The hyperfine ground state of a colour centre with 13 nuclei

A spin 1, S₁, has H = Σ A S₁·I (model values, MHz) with 1 × ¹⁴N (I = 1, A = 30), 2 × ¹³C (I = 1/2, A = 20), 3 × ¹³C (I = 1/2, A = 15), 1 × ¹³C (I = 1/2, A = 5) and 6 × ¹³C (I = 1/2, A = 3). Bound the lowest energy E₀.

Bounds are rounded outwards (lower ones down, upper ones up), term by term in the sums for δ. Errors come from the printed bounds.

E₀ is at least the sum of the minima of H's parts, and for spins a ≤ b a dot product lies between −a(b+1) and ab. Nucleus by nucleus, E₀ ≥ −30×1×(1 + 1) − 2×20×(1/2)×(1 + 1) − 3×15×(1/2)×(1 + 1) − 5×(1/2)×(1 + 1) − 6×3×(1/2)×(1 + 1) = −168.

Call the groups' total spins S₂ to S₆. A star of bonds has no sign problem, so by Perron–Frobenius the ground state has each at its largest size, K = 1 for S₂, 2×1/2 = 1 for S₃, 3×1/2 = 3/2 for S₄, 1/2 for S₅ and 6×1/2 = 3 for S₆. Lieb–Mattis gives its total spin, S = |1 + 1 + 3/2 + 1/2 + 3 − 1| = 6. The collinear state gives E₀ ≤ −1×(30×1 + 20×1 + 15×3/2 + 5×1/2 + 3×3) = −84, and group by group E₀ ≥ −30×1×(1 + 1) − 20×1×(1 + 1) − 15×1×(3/2 + 1) − 5×(1/2)×(1 + 1) − 3×1×(3 + 1) = −154.5.

Slice the couplings into nested layers, each with one coupling to a sum of spins S(…):
  10 S₁·S₂ ≥ −10×1×(1 + 1) = −20
  5 S₁·S(2,3) ≥ −5×1×(2 + 1) = −15
  10 S₁·S(2,3,4) ≥ −10×1×(7/2 + 1) = −45
  2 S₁·S(2,3,4,5) ≥ −2×1×(4 + 1) = −10
  3 S₁·S(2…6) ≥ −3×1×(7 + 1) = −24
So E₀ ≥ −114.

Split S₁ into 2 spins 1/2, and minimize each alone. For spin 1/2 and A > 0 the ground state has every group up and the central spin down, mixed with single flip-flops. Its energy is −ΣAK/2 − δ, where the secular equation reads δ = Σ A²K/(2ΣAK + 2δ − A). Here 2ΣAK = 168 and A²K = 30²×1 = 900, 20²×1 = 400, 15²×3/2 = 337.5, 5²×1/2 = 12.5, 3²×3 = 27. The right side falls with δ, so upper and lower bounds alternate, starting from half the largest A:
  δ ≤ 15 gives δ ≥ 900/168 + 400/178 + 337.5/183 + 12.5/193 + 27/195 ≥ 5.357 + 2.247 + 1.844 + 0.064 + 0.138 = 9.65
  δ ≥ 9.65 gives δ ≤ 900/157.3 + 400/167.3 + 337.5/172.3 + 12.5/182.3 + 27/184.3 ≤ 5.73 + 2.4 + 1.96 + 0.07 + 0.15 = 10.31
  δ ≤ 10.31 gives δ ≥ 900/158.62 + 400/168.62 + 337.5/173.62 + 12.5/183.62 + 27/185.62 ≥ 5.673 + 2.372 + 1.943 + 0.068 + 0.145 = 10.201
  δ ≥ 10.201 gives δ ≤ 900/158.402 + 400/168.402 + 337.5/173.402 + 12.5/183.402 + 27/185.402 ≤ 5.682 + 2.376 + 1.947 + 0.069 + 0.146 = 10.22
So E₀ ≥ −2×(168/4 + 10.22) = −104.44.

From above, couple spins of sizes a and b to c (a ⊗ b → c), step by step. In a coupled state Sᵢ acts as gᵢS(X) (projection theorem), with g = 1 at first. Joining X to Y adds the energy G times the product S(X)·S(Y), where G = Σ A gᵢgⱼ over the bonds between them:
  Align S(2,3,4) to 7/2: g = 2/7 for spin 1 and 3/7 for spin 3/2.
  Align S(5,6) to 7/2: g = 1/7 for spin 1/2 and 6/7 for spin 3.
  S₁ with S(2,3,4), 1 ⊗ 7/2 → 5/2: product (8.75 − 2 − 15.75)/2 = −4.5, G = 30×(2/7) + 20×(2/7) + 15×(3/7) = 145/7, energy −1305/14; g scales by (2 − 4.5)/8.75 = −2/7 and 9/7.
  S(1,2,3,4) with S(5,6), 5/2 ⊗ 7/2 → 6: product (42 − 8.75 − 15.75)/2 = 8.75, G = 5×(−2/7)×(1/7) + 3×(−2/7)×(6/7) = −46/49, energy −115/14.
So E₀ ≤ −1305/14 − 115/14 = −710/7, with S = 6.

Diagonalizing 20 states certifies −103.86 ≤ E₀ ≤ −103.85 MHz. Measured from the upper end, and relative to the 19.85 that it gains below the collinear state, the errors are 323% for nuclei, 255% for groups, 51% for layers, 3.0% for δ and 12% for the coupled state. At total Sᶻ = 6, ⟨Sᶻ⟩ ≈ −0.763 for S₁, 0.877 for S₂, 0.942 for S₃, 1.450 for S₄, 0.498 for S₅ and 2.996 for S₆.